Rydberg blockade on a 34-site patch of the honeycomb lattice, at detuning Δ = −1

34 atoms sit on a triangular grid of spacing 1 (dots are empty):
   .   1   .   .   .   2   .
 .   3   .   .   .   .   4   .
   .   5   6   .   7   8   .
 .   9   .  10  11   .  12   .
   .  13  14   .  15  16   .
 .  17   .  18  19   .  20   .
   .  21  22   .  23  24   .
25  26   .  27  28   .  29  30
   .  31  32   .  33  34   .
A radius of 2.3 blockades 137 pairs. No such pair may be doubly excited. In units of half the Rabi frequency, H = −Σ σˣᵢ − Δk on the allowed configurations, where k counts excited atoms and Δ = −1. Bound the lowest energy E₀.

Bounds, including those on Hψ/ψ, ⟨k⟩ and the cliques' levels, are rounded outwards (lower ones down, upper ones up). Widths come from the printed bounds.

Keeping the blockade only inside the cliques {1,3,5,6}, {2,4,7,8}, {9,13,17}, {10,11,14,15,18,19}, {12,16,20}, {21,22,26,27,31,32}, {23,24,28,29,33,34}, {25}, {30} enlarges the space, which can only lower the energy. Each clique is then a superatom whose drive grows as √size, with lowest level −(−1 + √(1 + 4×6))/2 = −2, −(−1 + √(1 + 4×4))/2 > −1.562, −(−1 + √(1 + 4×3))/2 > −1.303 and −(−1 + √(1 + 4×1))/2 > −0.619, so E₀ ≥ −3×2 − 2×1.562 − 2×1.303 − 2×0.619 = −12.968.

Off-diagonal elements are ≤ 0, so E₀ ≥ min Hψ/ψ for any ψ > 0 (Barta). The N(k) configurations with k excitations leave at most F(k) atoms free to be excited. Take ψ = 0.38ᵏ. Then Hψ/ψ (last column) is lowest for an excited set that leaves the most free:
k | N | such a set | its free atoms | F | −k/0.38 + k − 0.38F ≥
0 | 1 | {} | {1…34} | 34 | −12.92
1 | 34 | {1} | {2,4,7…34} | 30 | −13.04
2 | 424 | {1,2} | {9…34} | 26 | −13.15
3 | 2486 | {1,2,9} | {11,12,15,16,18…34} | 21 | −12.88
4 | 7260 | {1,2,9,25} | {11,12,15,16,18,19,20,22,23,24,27,28,29,30,32,33,34} | 17 | −12.99
5 | 10,318 | {1,2,9,12,25} | {18,19,22,23,24,27,28,29,30,32,33,34} | 12 | −12.72
6 | 6643 | {1,2,9,12,25,30} | {18,19,22,23,27,28,32,33} | 8 | −12.83
7 | 1654 | {1,2,9,12,18,25,32} | {24,29,30,34} | 4 | −12.95
8 | 104 | {1,2,9,11,20,22,25,33} | {} | 0 | −13.06
So this ψ gives E₀ ≥ −13.15. From above, ψ = 0.3ᵏ weights the rows by N×0.09ᵏ, mostly k = 0 (10.2%), k = 1 (31.1%), k = 2 (34.9%), k = 3 (18.4%) and k = 4 (4.8%). The unrounded weights give ⟨k⟩ ≥ 1.786, so E₀ ≤ −(−1 + 2/0.3)⟨k⟩ ≤ −10.12.

Now let ψ be any function of k. Barta gives E₀ ≥ −12.97 if every ratio r(k) = ψ(k+1)/ψ(k) has F(k)r(k) ≤ 12.97 + k − k/r(k−1). Rounding each down:
  r(0) = 12.97/34 → 0.381
  r(1) = (12.97 + 1 − 1/0.381)/30 → 0.378
  r(2) = (12.97 + 2 − 2/0.378)/26 → 0.372
  r(3) = (12.97 + 3 − 3/0.372)/21 → 0.376
  r(4) = (12.97 + 4 − 4/0.376)/17 → 0.372
  r(5) = (12.97 + 5 − 5/0.372)/12 → 0.377
  r(6) = (12.97 + 6 − 6/0.377)/8 → 0.381
  r(7) = (12.97 + 7 − 7/0.381)/4 → 0.399
and finally 12.97 + 8 − 8/0.399 ≈ 0.92 ≥ 0. This is a tridiagonal eigenproblem with squared off-diagonals (k+1)F(k) = 34, 60, 78, 84, 85, 72, 56, 32. Rayleigh's upper bound replaces F(k) by its mean (k+1)N(k+1)/N(k), giving 34, 2²×424/34 ≈ 49.9, 3²×2486/424 ≈ 52.8, 4²×7260/2486 ≈ 46.7, 5²×10318/7260 ≈ 35.5, 6²×6643/10318 ≈ 23.2, 7²×1654/6643 ≈ 12.2, 8²×104/1654 ≈ 4.02.

Barta's and Rayleigh's bounds, each optimized separately, with parameters counted after symmetry and widths relative to the 10.3592 that driving provably gains:
  ψ(k), from the two tridiagonal eigenvalues (8 parameters): [−12.9621, −10.1639], 27%
  a factor per excited atom (17 parameters, 0.1 s): [−12.2024, −10.3346], 18%
  × a function of k (24 parameters, 0.7 s): [−11.3672, −10.3398], 9.9%
  × a factor per free atom (40 parameters, 1 s): [−10.4834, −10.3586], 1.2%
  eigenvector (all 28,924 configurations): [−10.3593, −10.3592]

Elsewhere ψ(k) gives [−7.02, −6.14] at Δ = −4, [−16.40, −12.42] at Δ = 0, [−26.03, −19.73] at Δ = 2 and [−161.59, −160.20] at Δ = 20. For large Δ the ends approach −8Δ − 32/Δ and −8Δ − 4.02/Δ.